Two electrons in an oblate quantum dot

Two electrons in a trap with frequencies 1, 1 and 1.5 have the relative Hamiltonian H = p² + ¼[x² + y² + 2.25z²] + λ/r on ℝ³, in oscillator units, with λ = 9. E₁ ≤ E₂ ≤ … are its singlet levels that are odd in z, with angular momentum 1 about that axis.

Bounds, including ρ, are rounded outwards (lower ones down, upper ones up). Gaps come from the printed numbers.

At λ = 0, the levels 1.5(i + ½) + (j + 1), with i odd and j = 1, 3, …, begin with 4.25 at (1, 1), 6.25 at (1, 3), 7.25 at (3, 1), 8.25 at (1, 5), 9.25 at (3, 3), 10.25 at (1, 7), 10.25 at (5, 1) and 11.25 at (3, 5). The tangent 9/r ≥ 13.5/3.02 − 4.5r²/3.02³ takes 0.65351 off each squared trap frequency, leaving modes 1.26352 and 0.58863. So E₁ ≥ 7.542 from 4.47020 + 1.5 × 1.26352 + 2 × 0.58863 and E₂ ≥ 8.720 from 4.47020 + 1.5 × 1.26352 + 4 × 0.58863.

Trial functions are rᵏ Y(l, m = 1) exp(−0.3r²), with θ the angle from the z axis and |l| ≤ k ≤ D. H sends rᵏ to [l(l + 1) − k(k + 1)]rᵏ⁻² + λrᵏ⁻¹ + (1.2k + 1.8)rᵏ + (−0.11 + 0.3125 cos²θ)rᵏ⁺², and between l = 2, 4 and 6, cos²θ has diagonal 3/7, 37/77, 27/55 and couplings √(8/147) and √(280/4719).

Levels rise with λ, and if Eₙ₊₁ ≥ ρ, a state with mean η < ρ and variance σ² proves Eₙ ≥ η − σ²/(ρ − η). So start from E₈ ≥ 11.25, and raise λ while the Ritz value of E₇ (D = 28) stays under that.
λ | Ritz values just below η | η − σ²/(ρ − η) | from here on
2.75 | 8.30, 9.20, 10.17, 11.12 | 11.2067 − (4.5×10⁻¹⁵)/(11.25 − 11.2067) | E₇ ≥ 11.206
2.75 | 7.30, 8.30, 9.20, 10.17 | 11.1172 − (4.1×10⁻¹⁴)/(11.206 − 11.1172) | E₆ ≥ 11.117
5.5 | 6.57, 8.28, 9.29, 10.10 | 11.0461 − (6.3×10⁻¹⁶)/(11.117 − 11.0461) | E₅ ≥ 11.046
8.25 | 7.60, 9.22, 10.24 | 10.9756 − (2.6×10⁻¹⁵)/(11.046 − 10.9756) | E₄ ≥ 10.975

At λ = 9, take ρ = 10.975. On the lowest three Ritz vectors, each negative eigenvalue μ of H − ρ against (H − ρ)² gives one of Lehmann's lower bounds ρ + 1/μ, from E₃ down. E₁'s gap is relative to its Coulomb shift 3.62.
D | functions | E₃ | E₂ | E₁ | σ² for E₁ | gap | time
4 | 4 | [8.89, 10.78] | [7.80, 10.10] | [6.03, 7.93] | 0.20 | 52% | 7 ms
6 | 9 | [10.22, 10.53] | [9.34, 9.56] | [7.8656, 7.8727] | 0.019 | 0.20% | 8 ms
8 | 16 | [10.456, 10.489] | [9.454, 9.479] | [7.86882, 7.86918] | 0.0011 | 0.0099% | 10 ms
12 | 36 | [10.48611, 10.48624] | [9.472486, 9.472565] | [7.86903164, 7.86903205] | 1.2×10⁻⁶ | 1.1×10⁻⁵% | 30 ms
16 | 64 | [10.48623339, 10.48623358] | [9.472553471, 9.472553556] | [7.869031942, 7.869031943] | 7.3×10⁻¹⁰ | 2.8×10⁻⁸% | 40 ms
For E₁ alone, ρ = 8.720 would have served too. E₁'s trial state has weights 0.8778, 0.1155, 0.0065, 0.0002 in l = 2, 4, 6, 8, and under 0.0001 in each other l.